Chiral 4-state clock chain, with J₁, J₂, J₃, D₁ and D₃

An infinite chain has angles φ that are multiples of 90°. The energy is the sum over i of w = J₁·cos(φᵢ − φᵢ₋₁) + J₂·cos(φᵢ − φᵢ₋₂) + J₃·cos(φᵢ − φᵢ₋₃) + D₁·cos(φᵢ − φᵢ₋₁ − 90°) + D₃·cos(φᵢ − φᵢ₋₃ − 90°). Bound the least energy per site, E₀, over all sequences, for (J₁, J₂, J₃, D₁, D₃) = (−2, −2, 3, −1, 2), (6, −8, −5, −8, 7) and (−4, −3, 5, 2, 4).

Only the turns φᵢ − φᵢ₋₁ matter. Write each as a digit, in units of 90°. A sequence is a walk v → v′ on 16 states, the last two symbols, and w(x) is the cost of appending x. For any function u, u(v′) − u(v) telescopes, so E₀ ≥ min [w + u(v′) − u(v)] over all steps. Any cycle's mean cost is an upper bound, and the best u reaches the minimum mean cycle.

For (−2, −2, 3, −1, 2), no step is cheaper than appending 0 to 20, so E₀ ≥ −2 − 2 − 3 = −7. Let fₖ(v) = min [w + fₖ₋₁(v′)], with f₀ = 0, be the least cost of k steps from v.

v | w(0) | w(1) | w(2) | w(3) | f₁ | f₂ | f₃ | f₄
00 | −1 | 1 | 1 | −1 | −1 | −5 | −11 | −12
01 | 0 | −2 | 0 | 2 | −2 | −7 | −11 | −13
02 | −3 | −3 | 3 | 3 | −3 | −10 | −11 | −15
03 | −4 | 0 | 4 | 0 | −4 | −10 | −11 | −16
10 | −2 | −4 | 2 | 4 | −4 | −6 | −11 | −15
11 | −5 | −1 | 5 | 1 | −5 | −9 | −11 | −16
12 | −2 | 2 | 2 | −2 | −2 | −9 | −11 | −14
13 | 1 | −1 | −1 | 1 | −1 | −5 | −10 | −13
20 | −7 | −3 | 7 | 3 | −7 | −8 | −12 | −18
21 | −4 | 4 | 4 | −4 | −4 | −8 | −10 | −15
22 | 3 | 1 | −3 | −1 | −3 | −7 | −10 | −13
23 | 0 | −6 | 0 | 6 | −6 | −9 | −10 | −16
30 | −6 | 2 | 6 | −2 | −6 | −7 | −12 | −17
31 | 1 | 3 | −1 | −3 | −3 | −4 | −10 | −13
32 | 2 | −4 | −2 | 4 | −4 | −8 | −12 | −14
33 | −5 | −5 | 5 | 5 | −5 | −11 | −12 | −17

Cutting the walk into free pieces of k steps gives E₀ ≥ min fₖ/k = −7, −11/2, −4, −9/2. Karp's algorithm finds the cycle (003), which gives E₀ ≤ −11/3, leaving gaps of 38%, 21%, 3.8%, 9.6%. Gaps are relative to the full range of the energy per site, from the minimum to the maximum mean cycle, 26/3. Take u = min [fₖ + (11/3)k] over k = 0 to 4. Then no excess Δ = w + u(v′) − u(v) + 11/3 is negative:

v | u | Δ(0) | Δ(1) | Δ(2) | Δ(3)
00 | 0 | 8/3 | 14/3 | 2 | 0
01 | 0 | 10/3 | 0 | 2 | 17/3
02 | −8/3 | 0 | 8/3 | 28/3 | 7
03 | −8/3 | 0 | 19/3 | 28/3 | 8/3
10 | −1/3 | 2 | 0 | 10/3 | 16/3
11 | −5/3 | 0 | 8/3 | 26/3 | 19/3
12 | −5/3 | 0 | 20/3 | 22/3 | 1
13 | 0 | 7/3 | 8/3 | 5/3 | 1
20 | −10/3 | 0 | 4 | 34/3 | 22/3
21 | −2/3 | 0 | 20/3 | 20/3 | 1/3
22 | 0 | 10/3 | 4 | 2/3 | 1/3
23 | −7/3 | 11/3 | 0 | 5 | 25/3
30 | −7/3 | 0 | 8 | 28/3 | 4/3
31 | 0 | 13/3 | 5 | 1 | 2/3
32 | −1 | 10/3 | 0 | 8/3 | 19/3
33 | −11/3 | 0 | 7/3 | 34/3 | 26/3

Δ vanishes along 03 → 30 → 00 → 03, which repeats (003), so E₀ = (2J₁ + J₂ − D₁ − 3D₃)/3 = −11/3. The only other such cycle, (011), shares no state with it, so there is no residual entropy. Now vary D₁ alone. As E₀ is concave, certificates at the crossings and limits (not shown) prove the whole table.

a ground state | E₀ | range
(1) | D₁ | D₁ ≤ −9
(011) | (2D₁ − 9)/3 | −9 ≤ D₁ ≤ −1
(003) | (−12 − D₁)/3 | −1 ≤ D₁ ≤ 3
(033) | (−9 − 2D₁)/3 | 3 ≤ D₁ ≤ 21
(3) | 4 − D₁ | D₁ ≥ 21

For (6, −8, −5, −8, 7), no step is cheaper than appending 1 to 33, so E₀ ≥ −8 − 8 − 7 = −23.

v | w(0) | w(1) | w(2) | w(3) | f₁ | f₂ | f₃ | f₄
00 | −7 | −1 | 7 | 1 | −7 | −20 | −27 | −36
01 | 13 | 5 | −13 | −5 | −13 | −26 | −31 | −42
02 | 19 | −15 | −19 | 15 | −19 | −28 | −37 | −52
03 | −1 | −21 | 1 | 21 | −21 | −28 | −37 | −50
10 | 5 | −3 | −5 | 3 | −5 | −24 | −33 | −42
11 | 11 | −7 | −11 | 7 | −11 | −24 | −31 | −40
12 | 7 | −13 | −7 | 13 | −13 | −18 | −29 | −42
13 | 1 | −9 | −1 | 9 | −9 | −22 | −31 | −40
20 | 3 | −15 | −3 | 15 | −15 | −28 | −41 | −46
21 | −1 | −5 | 1 | 5 | −5 | −16 | −29 | −36
22 | 9 | −1 | −9 | 1 | −9 | −18 | −33 | −42
23 | 13 | −11 | −13 | 11 | −13 | −34 | −43 | −52
30 | −9 | −13 | 9 | 13 | −13 | −26 | −39 | −44
31 | 1 | 7 | −1 | −7 | −7 | −16 | −29 | −38
32 | 21 | −3 | −21 | 3 | −21 | −30 | −39 | −54
33 | 11 | −23 | −11 | 23 | −23 | −32 | −41 | −52

So E₀ ≥ min fₖ/k = −23, −17, −43/3, −27/2. Karp's algorithm finds the cycle (223), which gives E₀ ≤ −11, leaving gaps of 35%, 18%, 9.8%, 7.4%. Gaps are relative to the full range, 34. Take u = min [fₖ + 11k] over k = 0 to 4. Then no excess Δ = w + u(v′) − u(v) + 11 is negative:

v | u | Δ(0) | Δ(1) | Δ(2) | Δ(3)
00 | 0 | 4 | 6 | 10 | 2
01 | −4 | 26 | 18 | 0 | 10
02 | −8 | 30 | 4 | 0 | 22
03 | −10 | 14 | 0 | 12 | 30
10 | −2 | 18 | 6 | 0 | 6
11 | −2 | 22 | 4 | 0 | 20
12 | −2 | 12 | 0 | 6 | 14
13 | 0 | 6 | 2 | 0 | 8
20 | −8 | 22 | 0 | 8 | 24
21 | 0 | 8 | 4 | 10 | 16
22 | 0 | 12 | 10 | 2 | 0
23 | −12 | 30 | 12 | 0 | 22
30 | −6 | 8 | 0 | 18 | 20
31 | 0 | 10 | 16 | 8 | 4
32 | −10 | 34 | 18 | 0 | 12
33 | −12 | 28 | 0 | 2 | 34

Δ vanishes along 23 → 32 → 22 → 23, which repeats (223), so E₀ = (J₂ − 2J₁ − D₁ − 3D₃)/3 = −11. No other cycle ties. A cheapest fault, …(223) 2223 (223)…, pays 2 on 22 → 22. Now vary D₁ alone.

a ground state | E₀ | range
(1) | 1 + D₁ | D₁ ≤ −16
(112) | (2D₁ − 13)/3 | −16 ≤ D₁ ≤ −28/3
(223) | (−41 − D₁)/3 | −28/3 ≤ D₁ ≤ 28
(233) | (−13 − 2D₁)/3 | 28 ≤ D₁ ≤ 58
(3) | 15 − D₁ | D₁ ≥ 58

For (−4, −3, 5, 2, 4), no step is cheaper than appending 0 to 20, so E₀ ≥ −4 − 3 − 5 = −12.

v | w(0) | w(1) | w(2) | w(3) | f₁ | f₂ | f₃ | f₄
00 | −2 | 6 | 2 | −6 | −6 | −14 | −25 | −31
01 | 0 | 0 | 0 | 0 | 0 | −9 | −17 | −23
02 | −6 | −2 | 6 | 2 | −6 | −18 | −24 | −32
03 | −8 | 4 | 8 | −4 | −8 | −19 | −25 | −34
10 | −3 | −3 | 3 | 3 | −3 | −9 | −17 | −28
11 | −9 | 1 | 9 | −1 | −9 | −12 | −18 | −26
12 | −5 | 7 | 5 | −7 | −7 | −17 | −23 | −31
13 | 1 | 3 | −1 | −3 | −3 | −12 | −23 | −29
20 | −12 | −2 | 12 | 2 | −12 | −18 | −26 | −37
21 | −8 | 10 | 8 | −10 | −10 | −13 | −22 | −33
22 | 4 | 6 | −4 | −6 | −6 | −12 | −21 | −25
23 | 0 | −6 | 0 | 6 | −6 | −15 | −18 | −27
30 | −11 | 7 | 11 | −7 | −11 | −17 | −26 | −36
31 | 1 | 9 | −1 | −9 | −9 | −12 | −21 | −32
32 | 3 | −3 | −3 | 3 | −3 | −13 | −16 | −25
33 | −9 | −5 | 9 | 5 | −9 | −20 | −26 | −35

So E₀ ≥ min fₖ/k = −12, −10, −26/3, −37/4. Karp's algorithm finds the cycle (003), which gives E₀ ≤ −25/3, leaving gaps of 22%, 9.8%, 2.0%, 5.4%. Gaps are relative to the full range, 17. Take u = min [fₖ + (25/3)k] over k = 0 to 4. Then no excess Δ = w + u(v′) − u(v) + 25/3 is negative:

v | u | Δ(0) | Δ(1) | Δ(2) | Δ(3)
00 | 0 | 19/3 | 43/3 | 9 | 0
01 | 0 | 25/3 | 23/3 | 8 | 25/3
02 | −4/3 | 0 | 6 | 47/3 | 35/3
03 | −7/3 | 0 | 14 | 56/3 | 10/3
10 | 0 | 16/3 | 16/3 | 10 | 9
11 | −2/3 | 0 | 28/3 | 53/3 | 8
12 | −1/3 | 0 | 14 | 41/3 | 5/3
13 | 0 | 20/3 | 32/3 | 22/3 | 2
20 | −11/3 | 0 | 10 | 68/3 | 35/3
21 | −5/3 | 2 | 58/3 | 53/3 | 0
22 | 0 | 26/3 | 38/3 | 13/3 | 7/3
23 | 0 | 17/3 | 5/3 | 25/3 | 11
30 | −8/3 | 0 | 18 | 62/3 | 5/3
31 | −2/3 | 10 | 52/3 | 23/3 | 0
32 | 0 | 23/3 | 11/3 | 16/3 | 34/3
33 | −10/3 | 0 | 6 | 62/3 | 40/3

Δ vanishes along 03 → 30 → 00 → 03, which repeats (003), so E₀ = (2J₁ + J₂ − D₁ − 3D₃)/3 = −25/3. No other cycle ties. A cheapest fault, …(003) 03 (003)…, pays 5/3 on 30 → 03. Now vary D₁ alone.

a ground state | E₀ | range
(1) | D₁ − 1 | D₁ ≤ −13
(011) | (2D₁ − 16)/3 | −13 ≤ D₁ ≤ −7/3
(003) | (−23 − D₁)/3 | −7/3 ≤ D₁ ≤ 7
(033) | (−16 − 2D₁)/3 | 7 ≤ D₁ ≤ 37
(3) | 7 − D₁ | D₁ ≥ 37